Two coupled potential curves

(a) A particle on the line with two internal states has H = −d²/dx² + [[V₁, C], [C, V₂]] (ħ²/2m = 1), with V₁ = x² + 4x, V₂ = 9x² − 4x + 1 and C = 2. Enclose its lowest energy E₀.
(b) As in (a), with C = 3.
(c) As in (a), with C = 5.

Bounds are rounded outwards (lower ones down, upper ones up). Gaps and percentages come from the rounded numbers as printed.

(a) Each channel obeys −d²/dx² ≥ W′ − W² with a W of its own. So with Uᵢ = Vᵢ + Wᵢ′ − Wᵢ², H ≥ E if U₁ > E and (U₁ − E)(U₂ − E) ≥ C² everywhere.

The uncoupled oscillators' W₁ = x + 2 and W₂ = 3x − 2/3 give the constants −3 and 32/9, so E₀ ≥ 5/18 − √((59/18)² + 4) = 5/18 − √4777/18 > −3.5620.

Take W₁ = W₂ = 3x/4 + 11/8, and E = −17/5. Then
  U₁ − E = 7x²/16 + 31x/16 + 723/320 = (7/16)(x + 31/14)² + 4/35
  U₂ − E = 135x²/16 − 97x/16 + 1043/320
  (U₁ − E)(U₂ − E) − C² = 945x⁴/256 + 1753x³/128 + 22383x²/2560 − 18899x/2560 + 344489/102400 = (945/256)(x² + 1753x/945 − 11/20)² + (383/3780)(x + 567/766)² + 83953/38300
so E₀ ≥ −17/5 = −3.4.

Upper bound. Put exp(−a(x − bᵢ)²/2) in channel i, with overlap exp(−a(b₁ − b₂)²/4). For a = 1, b₁ = −2 and b₂ = −1, the channels' energies are 1/2 + 1/2 − 4 = −3 and 1/2 + 9/2 + 14 = 19, and their coupling is 2e^(−1/4). So E₀ ≤ 8 − √(11² + 4e^(−1/2)) < −3.1097.

So −3.4000 ≤ E₀ ≤ −3.1097, a gap of 30% of the height above the lower adiabatic curve's minimum (0.967). Numerically (uncertified) E₀ ≈ −3.11516. On the same scale the lower bounds −3.5620 and −3.4000 miss it by 46% and 29%, and the upper by 0.56%.

(b) The uncoupled oscillators' W₁ = x + 2 and W₂ = 3x − 2/3 give the constants −3 and 32/9, so E₀ ≥ 5/18 − √((59/18)² + 9) = 5/18 − √6397/18 > −4.1657.

Take W₁ = W₂ = 2x/3 + 7/6, and E = −18/5. Then
  U₁ − E = 5x²/9 + 22x/9 + 523/180 = (5/9)(x + 11/5)² + 13/60
  U₂ − E = 77x²/9 − 50x/9 + 703/180
  (U₁ − E)(U₂ − E) − C² = 385x⁴/81 + 1444x³/81 + 3631x²/270 − 2671x/405 + 76069/32400 = (385/81)(x² + 722x/385 − 7/20)² + (206/3465)(x − 308/103)² + 38129/30900
so E₀ ≥ −18/5 = −3.6.

Take W₁ = 7x/8 + 13/8 and W₂ = 3x/2 + 1/4, and E = −27/8. Then
  U₁ − E = 15x²/64 + 37x/32 + 103/64 = (15/64)(x + 37/15)² + 11/60
  U₂ − E = 27x²/4 − 19x/4 + 93/16
  (U₁ − E)(U₂ − E) − C² = 405x⁴/256 + 1713x³/256 + 6895x²/1024 − 473x/512 + 363/1024 = (405/256)(x² + 571x/270 − 1/6)² + (2401/81408)(x + 159/49)² + 23767x²/152640
so E₀ ≥ −27/8 = −3.375.

For a = 1, b₁ = −11/6 and b₂ = −5/6, the channels' energies are 1/2 + 1/2 − 143/36 = −107/36 and 1/2 + 9/2 + 127/12 = 187/12, and their coupling is 3e^(−1/4). So E₀ ≤ 227/36 − √((167/18)² + 9e^(−1/2)) < −3.2618.

So −3.3750 ≤ E₀ ≤ −3.2618, a gap of 12% of the height above the lower adiabatic curve's minimum (0.919). Numerically (uncertified) E₀ ≈ −3.27022. On the same scale the lower bounds −4.1657, −3.6000 and −3.3750 miss it by 97%, 36% and 11%, and the upper by 0.92%.

(c) The uncoupled oscillators' W₁ = x + 2 and W₂ = 3x − 2/3 give the constants −3 and 32/9, so E₀ ≥ 5/18 − √((59/18)² + 25) = 5/18 − √11581/18 > −5.701.

Take W₁ = W₂ = x/3 + 1/3, and E = −22/5. Then
  U₁ − E = 8x²/9 + 34x/9 + 208/45 = (8/9)(x + 17/8)² + 73/120
  U₂ − E = 80x²/9 − 38x/9 + 253/45
  (U₁ − E)(U₂ − E) − C² = 640x⁴/81 + 2416x³/81 + 452x²/15 + 698x/405 + 1999/2025 = (640/81)x²(x + 151/80)² + 797x²/810 + (x + 349/405)² + 40118/164025
so E₀ ≥ −22/5 = −4.4.

Take W₁ = 2x/3 + 1 and W₂ = 2x + 1/3, and E = −25/6. Then
  U₁ − E = 5x²/9 + 8x/3 + 23/6 = (5/9)(x + 12/5)² + 19/30
  U₂ − E = 5x² − 16x/3 + 127/18
  (U₁ − E)(U₂ − E) − C² = 25x⁴/9 + 280x³/27 + 718x²/81 − 44x/27 + 221/108 = (25/9)(x² + 28x/15 − 3/20)² + (1/54)(x − 2)² + 275/144
so E₀ ≥ −25/6 > −4.167.

For a = 1, b₁ = −3/2 and b₂ = −1/2, the channels' energies are 1/2 + 1/2 − 15/4 = −11/4 and 1/2 + 9/2 + 21/4 = 41/4, and their coupling is 5e^(−1/4). So E₀ ≤ 15/4 − √((13/2)² + 25e^(−1/2)) < −3.827.

So −4.167 ≤ E₀ ≤ −3.827, a gap of 50% of the height above the lower adiabatic curve's minimum (0.678). Numerically (uncertified) E₀ ≈ −3.8838. On the same scale the lower bounds −5.701, −4.400 and −4.167 miss it by 268%, 76% and 42%, and the upper by 8.4%.